Casimir bounds for spins 1 on a triangle with a dangling site on each vertex

All 6 sites have spin s = 1. H = Σ J Sᵢ·Sⱼ over 6 bonds:
J = 4 on 1–4, 2–5, 3–6
J = 1 on 1–2, 1–3, 2–3
Bound E₀, the lowest of its 729 energies, by splitting H into solvable pieces.

Bounds are rounded outwards (lower ones down, upper ones up). Gaps, the slack and its shares come from the printed numbers.

If H is a sum of pieces, E₀ is at least the sum of their lowest eigenvalues. S(A) sums the spins on the sites A, so S(A)² = Σ s(s+1) + 2Σ Sᵢ·Sⱼ. Two such spins of sizes a and b, coupled to c (written a ⊗ b → c), have S(A)·S(B) = [c(c+1) − a(a+1) − b(b+1)]/2. Images are under the 6 symmetries generated by (2 3)(5 6) and (1 2)(4 5).

Minimizing each bond, E₀ ≥ −3×1×(1 + 1) − 3×4×1×(1 + 1) = −30. That would need S₁·S(2,3,4) = −3×2 = −6, below its minimum −4.

A star is a site with some of its neighbours. A linear program shares the couplings among stars:
  0.5 S₁·S(2,4) ≥ −0.5×1×(2 + 1) = −1.5; likewise S₁·S(3,4), S₂·S(1,5), S₂·S(3,5), S₃·S(1,6) and S₃·S(2,6)
  3 S₁·S₄ ≥ −3×1×(1 + 1) = −6; likewise S₂·S₅ and S₃·S₆
Pairs in several pieces get their full J: 2×0.5 = 1 on 1–2; 3 + 2×0.5 = 4 on 1–4 (and pairs equivalent by symmetry). So E₀ ≥ −6×1.5 − 3×6 = −27. Triangles such as S(1,2,3)² gain nothing.

S(A)², S(B)² and S(A)·S(B) commute, so mixed pieces are solvable too, bonded or not:
  (3/7) S₁·S(2,3,4) + (1/14) S(2,3,4)² is least at 1 ⊗ 3 → 2: (3/7)×(−4) + (1/14)×12 = −6/7 [3 images]
  −(4/35) S₁·S(5,6) + (1/35) S(5,6)² is least at 1 ⊗ 2 → 3: −(4/35)×2 + (1/35)×6 = −2/35 [3 images]
  −(1/35) S₄·S(2,5) + (25/28) S(2,5)² is least at 1 ⊗ 0 → 1: −(1/35)×0 + (25/28)×0 = 0 [6 images]
Pairs in several pieces get their full J: 2×3/7 + 1/7 = 1 on 1–2; 2×25/14 + 3/7 = 4 on 1–4; 1/7 − 1/35 − 4/35 = 0 on 1–5; 2/35 − 2×1/35 = 0 on 4–5 (and pairs equivalent by symmetry). Subtract the squares' s(s+1) terms, (807/70)×2 = 807/35. So E₀ ≥ −3×6/7 − 3×2/35 − 807/35 = −129/5.

Any state's mean energy bounds E₀ from above. A collinear state with 2, 3, 4 down frustrates 2–3 and gives −3×4 − 2×1 + 1 = −13. In a coupled state Sᵢ acts as gᵢS(A) (projection theorem), with g = 1 at first. Joining A to B adds the energy K times the product S(A)·S(B), where K = Σ J gᵢgⱼ over the bonds between them:
  S₂ with S₅, 1 ⊗ 1 → 0: product (0 − 2 − 2)/2 = −2, K = 4, energy −8.
  S₁ with S₄, 1 ⊗ 1 → 0: product (0 − 2 − 2)/2 = −2, K = 4, energy −8.
  S₃ with S₆, 1 ⊗ 1 → 0: product (0 − 2 − 2)/2 = −2, K = 4, energy −8.
So E₀ ≤ −3×8 = −24, with S = 0.

method | certified E₀ | relative gap to −24.437
6 bonds | ≥ −30.000 | 23%
+ 12 stars | ≥ −27.000 | 10%
+ 1 triangle | ≥ −27.000 | 10%
12 pieces as above | ≥ −25.800 | 5.6%
SDP, ⟨O†O⟩ ≥ 0 for O linear in the spins (4 moments, <0.1 s) | ≥ −27.001 | 10%
SDP, O quadratic (30 moments, <0.1 s) | ≥ −24.481 | 0.18%
collinear | ≤ −13.000 | 47%
coupled | ≤ −24.000 | 1.8%
diagonalization (blocks ≤ 40, <0.1 s) | −24.438 to −24.437 | 0

Uncertified ⟨Sᵢ·Sⱼ⟩, averaged over images, in the ground state (coupled state in brackets): −0.270 (0.000) on 1–2, −1.969 (−2.000) on 1–4. The last split's slack, −24.437 + 25.8 = 1.363, divides among its pieces by how far their means in that state (from unrounded correlations) exceed their minima:
piece | mean | minimum | share with images
(3/7) S₁·S(2,3,4) + (1/14) S(2,3,4)² | −0.612 | −6/7 | 54%
−(1/35) S₄·S(2,5) + (25/28) S(2,5)² | 0.056 | 0 | 25%
−(4/35) S₁·S(5,6) + (1/35) S(5,6)² | 0.041 | −2/35 | 22%
Rounding makes the shares total 101%.

Diagonalization finds S = 0 for the ground state. It puts other total spins, led by 1, above −21.008, so at least 3.429 higher.